Using the spin of an open shell in a 2-RDM bound: 7 electrons in 6 orbitals of BS at 2.30 Å

BS, with its nuclei 2.30 Å apart along z. We keep 7 electrons in 6 localized ROHF/cc-pVDZ orbitals of the doublet, and freeze the other 14. Filled in the mean field: 1 = s(S), 2 = px(S), 3 = py(S). Half filled: 4 = σ(B–S). Empty: 5 = px(B), 6 = py(B).

H = Σ h_pq E_pq + ½ Σ (pq|rs)(E_pq E_rs − δ_qr E_ps), where E_pq = a_p†a_q + b_p†b_q, and a and b annihilate up and down electrons. Our bounds are for this finite model, defined by these rounded integrals, with h_pq = h_qp, (pq|rs) = (qp|rs) = (rs|pq) and all others zero. All energies are in millihartree.
h11 = −3271, h22 = −2637, h33 = −2637, h44 = −2217, h55 = −1677, h66 = −1677, h14 = 55, h25 = 249, h36 = 249
(11|11) = 517, (11|22) = 448, (11|33) = 448, (11|44) = 335, (11|55) = 234, (11|66) = 234, (22|22) = 431, (22|33) = 386, (22|44) = 305, (22|55) = 244, (22|66) = 234, (33|33) = 431, (33|44) = 305, (33|55) = 234, (33|66) = 244, (44|44) = 365, (44|55) = 342, (44|66) = 342, (55|55) = 454, (55|66) = 410, (66|66) = 454
(12|12) = 93, (13|13) = 93, (14|14) = 59, (15|15) = 9, (16|16) = 9, (23|23) = 23, (24|24) = 14, (25|25) = 34, (26|26) = 3, (34|34) = 14, (35|35) = 3, (36|36) = 34, (45|45) = 19, (46|46) = 19, (56|56) = 22
(11|14) = −32, (11|25) = −68, (11|36) = −68, (22|14) = −13, (22|25) = −58, (22|36) = −47, (33|14) = −13, (33|25) = −47, (33|36) = −58, (44|14) = 22, (44|25) = 5, (44|36) = 5, (55|14) = 42, (55|25) = 54, (55|36) = 45, (66|14) = 42, (66|25) = 45, (66|36) = 54
(12|15) = −28, (12|24) = −4, (12|45) = 6, (13|16) = −28, (13|34) = −4, (13|46) = 6, (14|25) = 21, (14|36) = 21, (15|24) = 4, (15|45) = 1, (16|34) = 4, (16|46) = 1, (23|26) = −5, (23|35) = −5, (23|56) = 4, (24|45) = 1, (25|36) = 27, (26|35) = 3, (26|56) = 5, (34|46) = 1, (35|56) = 5

How cheaply can we narrow the window on the energy E of the lowest doublet, and how much comes from its spin alone? The variational 2-RDM (two-electron reduced density matrix) lower bound, or bootstrap, is a semidefinite program. Its unknowns are the one- and two-body moments (expectation values), and it minimizes ⟨H⟩ under conditions that the true state meets. The moments that it finds, the minimizer, need not be those of any state. They can be taken real, and averaged over spin rotations and the changes of orbitals' signs that leave H unchanged. For an open shell, averaging over rotations makes the program smaller but the bound weaker. We start with the sum rules ⟨N⟩ = 7, ⟨E_pq N⟩ = 7⟨E_pq⟩ and ⟨S²⟩ = ¾, and with ⟨O†O⟩ ≥ 0 for every O that removes two electrons (the P condition), adds two (Q) or moves one (G). Our plan from the start is to take the state with Sz = S in place of the average over rotations. In the first step we compare that with some cheap conditions, and then we set a target for the gap. At each later step we try further conditions, going on to larger ones, up to a limit, if none gains much. We shortlist them by their results, and from that list keep the cheapest that meets the target, or else the cheapest that gains at least half as much as the best.

For orbital 1, say, α1 = a1†a1, β1 = b1†b1, α1′ = 1 − α1, n1 = E11, m1 = 2 − n1, q1 = n1 − 1, S1 is its spin, and z1, s1 and d1 project on zero, single and double occupation. A configuration lists the number of electrons in each orbital. The upper bound comes from a trial state, here the lowest doublet eigenvector, at −11426.774. Its main configurations, with their weights rounded down, are 222100 96.3%, 211111 1.0%, 212110 0.74%, 221101 0.74%, 202120 0.36%, 220102 0.36%. Numbers are computed in floating point unless they are called proved. Proved bounds are rounded outwards. Unproved energies and gains can be off by 1 in their last digit, as we round them so that they add up. Working uses the printed numbers, an expectation value given without working uses the unrounded moments, and a 0 may be a small number rounded.

Step 1. P, Q and G give −11428.418, which leaves a gap of 1.644. We show a few of the moments, rounded, in units of 10⁻⁴. We mostly pick ones that differ a lot from the trial state's, or that a test below depends on.
moment | meaning | trial state | minimizer
q4 | excess electrons in σ(B–S) | 22 | 6671
s4 | σ(B–S) singly occupied | 9978 | 3215
m2q4 | holes in px(S) times excess electrons in σ(B–S) | 12 | 3424
S2·S4 | spin correlation of px(S) and σ(B–S) | −12 | 30
S3·S4 | spin correlation of py(S) and σ(B–S) | −12 | 30
S4·S5 | spin correlation of σ(B–S) and px(B) | 10 | 17
E52 | an electron from px(S) to px(B) | 933 | −720
Against the trial state, the minimizer changes the terms of H that move no electrons by +6.19. Among the others, it saves most on moving an electron from px(S) to px(B) (−7.47), then an electron from py(S) to py(B) (−7.47).

In this step we search separately for inequalities that involve the total spin, and reserve up to two numbered tests for them, even if other kinds of test promise more. To find the other numbered tests, we scan thousands of simple inequalities and equations at the minimizer, and pick a few that it breaks, favouring short ones with a large estimated gain. For contrast, we sometimes add one that it meets.

(1) While σ(B–S) holds one electron, the other orbitals have spin 0 or 1, to make ½ in all. Then S4·S = ½(S² + S4² − (S − S4)²) is ¾ or −¼. So S4·S ≤ ¾ s4.
⟨S4·S⟩ = ⟨¾ s4 + S1·S4 + S2·S4 + S3·S4 + S4·S5 + S4·S6⟩ = ¾(3215) + (−2) + 30 + 30 + 17 + 17 ≈ 2503
⟨¾ s4 − S4·S⟩ = ¾(3215) − 2503 ≈ −92, which is impossible. The trial state gives 3.2.

(2) Let T = S2 + S5, the spin of px(S) and px(B), and R = S − T. They must couple to spin ½, so T·S = ½(S² + T² − R²) is 0 if T² = 0, and otherwise has these ranges: T² = ¾, −¼ to ¾; T² = 2, −½ to 1. So T² − T·S ≥ 0.
⟨T·R⟩ = ⟨S1·S2 + S2·S3 + S2·S4 + S2·S6 + S1·S5 + S3·S5 + S4·S5 + S5·S6⟩ = −1 + (−15) + 30 + 8 + 0 + 8 + 17 + (−4) = 43
With T·S = T² + T·R, ⟨T² − T·S⟩ = ⟨−T·R⟩ = −43, which is impossible. The trial state gives 2.5.

(3) An odd number of electrons in px(S), σ(B–S) and px(B) leaves a net spin. With Y = m2 − q4 − n5 and T = S2 − S4 + S5, Y + 2Tz is odd, so its square is at least 1, and averaging over rotations gives 3Y² + 4T² ≥ 3.
⟨Y²⟩ = ⟨1 + m2 + n5 + 2 z2 − s4 + 2 d5 − 2 m2q4 − 2 m2n5 + 2 q4n5⟩ = 10000 + 3595 + 265 + 2(68) − 3215 + 2(61) − 2(3424) − 2(355) + 2(35) = 3415
⟨T²⟩ = ⟨¾ s2 + ¾ s4 + ¾ s5 − 2 S2·S4 + 2 S2·S5 − 2 S4·S5⟩ = ¾(3459) + ¾(3215) + ¾(142) − 2(30) + 2(−123) − 2(17) = 4772
⟨3Y² + 4T² − 3⟩ = 3(3415) + 4(4772) − 30000 = −667, which is impossible. The trial state gives 33.

Erdahl's T1 condition is ⟨O†O + OO†⟩ ≥ 0 for any sum O of products of three annihilators. The three-body terms cancel. T2 is like T1, but for products of a creator followed by two annihilators. Braces limit O to some orbitals. Three sets in braces give the orbitals for each of O's three factors. Doublet or quartet limits O to that spin. We can ask that a few orbitals have a positive reduced density matrix, with only the electron numbers and spins that the other orbitals can complete. Its higher moments are new unknowns, shared with any other condition on those orbitals.
A condition's cost is its number of Lagrange multipliers: one for an equation or inequality, and r(r + 1)/2 for each spin block with r rows, which makes 2034 for P, Q and G. Its least eigenvalue is that of its matrix at the current minimizer, in the moments' units, with a row for each distinct product of operators. Its gain is the rise in the bound when we add it and solve again. A density matrix has a row for each allowed state. Higher moments are chosen to make the least eigenvalue as large as possible, even where kept conditions share them.
Instead of averaging over rotations, we can take the member |ψ⟩ of the multiplet with Sz = S. Its up and down moments are then separate unknowns, the sum rules say that N↑ − 4, N↓ − 3 and S₊ = Σ a_p†b_p annihilate it, and each block has one change in Sz instead of one spin.
To search for good orbitals for a type of condition, we estimate the gains of many choices, solve with up to three of the most promising, and list the best. Other candidates may just take the orbitals of a numbered test. In all we solve with 12 conditions, and list 10.
condition | cost | least eigenvalue | gain
(1) alone | 1 | – | 0.691
(2) alone | 1 | – | 0.187
(1) for every choice of orbitals | 6 | – | 0.691
(2) for every choice of orbitals | 15 | – | 0.682
T1 on {4}{5,6}{2,3,5,6} | 93 | −44 | 0.656
density matrix of {2,4,5} | 104 | −3.6 | 0.475
quartet T2 on {2,3,5,6} | 300 | −36 | 0.745
doublet T2 on {2,3,5,6}†{2,3}{5,6} | 528 | −34 | 0.344
density matrix of {2,3,5,6} | 846 | −0.85 | 1.072
P, Q and G for Sz = S | 5772 | – | 1.249
Taking Sz = S gains most in this table, but we put a low cap on the others' cost. Adding all of T1 instead would gain 0.840 at a cost of 2695. As planned, we take Sz = S from now on, and the gap falls to 0.395. We set a target of 0.03.

Step 2.
moment | meaning | trial state | minimizer
q4 | excess electrons in σ(B–S) | 22 | 7959
s4 | σ(B–S) singly occupied | 9978 | 1967
α2 − β2 | spin density of px(S) | −15 | 3931
α4 − β4 | spin density of σ(B–S) | 9974 | 1965
E52 | an electron from px(S) to px(B) | 933 | −1129

The negative eigenvalues of the whole T1 matrix, over spin orbitals, add up to −46 in those units, with most weight on products of the orbitals 445 (10%), 446 (10%), 225 (9%) and 336 (9%). Those of T2 add up to −223, led by 5†25 (8%), 6†36 (8%), 5†36 (8%) and 6†25 (8%).

(4) An orbital that is empty or doubly occupied acts as a spin ½ (Anderson's pseudospin), which adding a pair flips. W = ¼[(n1 − 1)(n4 − 1) + (E14² + E41²)] is a product of the pseudospins of s(S) and σ(B–S). It is ¼ or −¾ if neither is singly occupied, and otherwise 0. So W ≤ ¼(1 − s1).
⟨¼(1 − s1) − W⟩ = ⟨½ − ½ α1′ − ½ β1′ − ¼ α4 − ¼ β4 + ½ α1′β1′ + ¼ α1′α4 + ¼ β1′α4 + ¼ α1′β4 + ¼ β1′β4 − a4†b4†b1a1⟩ = 5000 − ½(2) − ½(6) − ¼(9962) − ¼(7997) + ½(2) + ¼(2) + ¼(5) + ¼(2) + ¼(5) − 0 ≈ 511, so it holds. The trial state gives 2495.

(5) In a doublet, the spins of px(S) and py(S) are correlated equally along every axis, since S2·S3 − 3 S2z S3z has spin 2, which can't couple ½ to ½.
⟨S2·S3 − 3 S2z S3z⟩ = ⟨−½ α2′α3′ + ½ β2′α3′ + ½ α2′β3′ − a2†b3†b2a3 − ½ β2′β3′⟩ = −½(6) + ½(51) + ½(51) − 14 − ½(87) = −9.5, which is impossible.

T2′ extends T2 by letting each of its two squares add its own single annihilators, on any of the same orbitals, to O. Spin-resolved P, Q and G count only the part of O|ψ⟩ whose spin equals its Sz = M ≥ 0. With O′ = [S₊, O] and O″ = [S₊, O′], its squared norm is ⟨O†O⟩ − ⟨O′†O′⟩/(2M + 2) + ⟨O″†O″⟩/(2(2M + 2)(2M + 3)). The quadrupole sum rules say that all two-body operators of spin 2 have zero expectation in a doublet. A triangle inequality says that the probabilities of an occupation pattern on three spin orbitals and of its opposite have a nonnegative sum.
We solve with 14 conditions, and list 11.
condition | cost | least eigenvalue | gain
density matrix of {1,4} | 26 | – | 0.000
T2 on {1,2} | 116 | 1.5 | 0.000
T1 on {2,5}{2,5}{3,6} | 116 | −1.2 | 0.008
quadrupole sum rules | 120 | – | 0.056
spin-resolved P | 786 | −0.03 | 0.000
spin-resolved Q | 786 | −0.30 | 0.008
T2 on {2,5,6}†{5}{2,3,6} | 846 | −5.9 | 0.023
density matrices of {2,3,5}, {2,3,6}, {2,4,5} and {3,4,6} | 872 | – | 0.141
all triangle inequalities | 880 | −0.05 | 0.000
T2′ on {3,6}†{2,5}{3,6} | 1128 | −9.6 | 0.024
spin-resolved G | 3294 | −1.4 | 0.027
We keep the density matrices of {2,3,5}, {2,3,6}, {2,4,5} and {3,4,6}, and the gap falls to 0.254.

Step 3. The unit is now 10⁻⁵.
moment | meaning | trial state | minimizer
q4 | excess electrons in σ(B–S) | 216 | 63965
s4 | σ(B–S) singly occupied | 99783 | 35531
α2 − β2 | spin density of px(S) | −153 | 31500
α4 − β4 | spin density of σ(B–S) | 99741 | 35493
E52 | an electron from px(S) to px(B) | 9327 | −7246

The negative eigenvalues of T1 add up to −240, led by 445 (11%), 446 (11%), 456 (9%) and 156 (8%). Those of T2 add up to −951, led by 5†25 (8%), 6†36 (8%), 5†26 (5%) and 6†35 (5%).

(6) The spin of py(B) can couple to s(S) only while that holds one electron, and S1·S6 is −¾ in a singlet and ¼ in a triplet. So S1·S6 ≤ ¼ s1.
⟨¼ s1 − S1·S6⟩ = ¼(83) − 6 = 14.75, so it holds. The trial state gives 43.

(7) In a doublet, the spins of py(S) and py(B) are correlated equally along every axis, since 3 S3z S6z − S3·S6 has spin 2, which can't couple ½ to ½.
⟨3 S3z S6z − S3·S6⟩ = ⟨−½ α3′α6 + ½ β3′α6 + ½ α3′β6 + a3†b6†b3a6 − ½ β3′β6⟩ = −½(1484) + ½(790) + ½(170) + 690 − ½(872) = −8, which is impossible.

We solve with 25 conditions, and list 12. From a long list like this one we also drop some at random, but never the best of all.
condition | cost | least eigenvalue | gain
(6) for every choice of orbitals | 30 | – | 0.000
T2 on {1,2} | 116 | 24 | 0.000
quadrupole sum rules | 120 | – | 0.029
T2 on {1,4}†{1,4}{3,6} | 672 | −5.7 | 0.007
spin-resolved P | 786 | −0.14 | 0.000
spin-resolved Q | 786 | −2.4 | 0.008
density matrices of {1,2,4}, {1,3,4}, {1,4,5} and {1,4,6} | 872 | – | 0.003
T1 on {1,2,4,5,6} | 2660 | −9.4 | 0.014
spin-resolved G | 3294 | −7.1 | 0.014
T2 on {1,2,4,5}†{1,4,5}{2,4,5} | 7080 | −13 | 0.021
T2 on {1,2,4,5} | 8432 | −13 | 0.022
all of T1 | 8610 | −32 | 0.060
We keep all of T1, and the gap falls to 0.194.

Step 4.
moment | meaning | trial state | minimizer
q4 | excess electrons in σ(B–S) | 216 | 57033
s4 | σ(B–S) singly occupied | 99783 | 42499
α2 − β2 | spin density of px(S) | −153 | 28053
α4 − β4 | spin density of σ(B–S) | 99741 | 42467
E52 | an electron from px(S) to px(B) | 9327 | −5464
Against the trial state, the minimizer changes the terms of H that move no electrons by +3.996. Among the others, it saves most on moving an electron from px(S) to px(B) (−6.404), then an electron from py(S) to py(B) (−6.404).

The negative eigenvalues of T2 add up to −523, led by 5†35 (9%), 6†26 (9%), 5†26 (9%) and 6†35 (9%).

(8) In a doublet, the spins of px(S) and px(B) are correlated equally along every axis, since 3 S2z S5z − S2·S5 has spin 2, which can't couple ½ to ½.
⟨3 S2z S5z − S2·S5⟩ = ⟨−½ α2′α5 + ½ β2′α5 + ½ α2′β5 + a2†b5†b2a5 − ½ β2′β5⟩ = −½(1490) + ½(755) + ½(200) + 719 − ½(919) = −8, which is impossible.

We solve with 10 conditions, and list 9.
condition | cost | least eigenvalue | gain
quadrupole sum rules | 120 | – | 0.027
spin-resolved Q | 786 | −1.7 | 0.002
spin-resolved P | 786 | 0 | 0.000
spin-resolved G | 3294 | −2.5 | 0.004
T2 on {2,3,5,6}†{2,3}{2,3,5,6} | 5112 | −77 | 0.011
T2 on {2,3,5,6} | 8432 | −77 | 0.017
T2′ on {2,3,5,6} | 9912 | −77 | 0.022
T2 on {2,3,4,5,6} | 33350 | −77 | 0.024
T2′ on {2,3,4,5,6} | 36960 | −77 | 0.043
We keep the quadrupole sum rules, and the gap falls to 0.167.

In one more step we solve with 5 conditions, but the one that we would keep narrows the gap by only 7%. We stop without it.

The bound falls short of the target. All three spin-resolved conditions and the quadrupole sum rules, in place of our additions, would leave 0.307. Leaving out each addition in turn would lose 0.072, 0.058 and 0.027. For comparison, P, Q and G for Sz = S would leave 0.274 with all of T1 at a cost of 8610, or 0.011 with all of T2′ at a cost of 109632.

For the conditions that we kept, the Lagrange multipliers write H as a constant plus terms with nonnegative expectation values (a sum-of-squares certificate, too long to print). Rounding them and the trial state, checking in exact arithmetic and rounding the result outwards proves −11426.942 ≤ E ≤ −11426.773.
Evaluating the certificate in the trial state shows where the remaining gap is, rounded so as to add up: 0.011 in P, 0.023 in Q, 0.078 in G, 0.022 in the density matrices of {2,3,5}, {2,3,6}, {2,4,5} and {3,4,6} and 0.033 in all of T1. The other condition has under 0.001.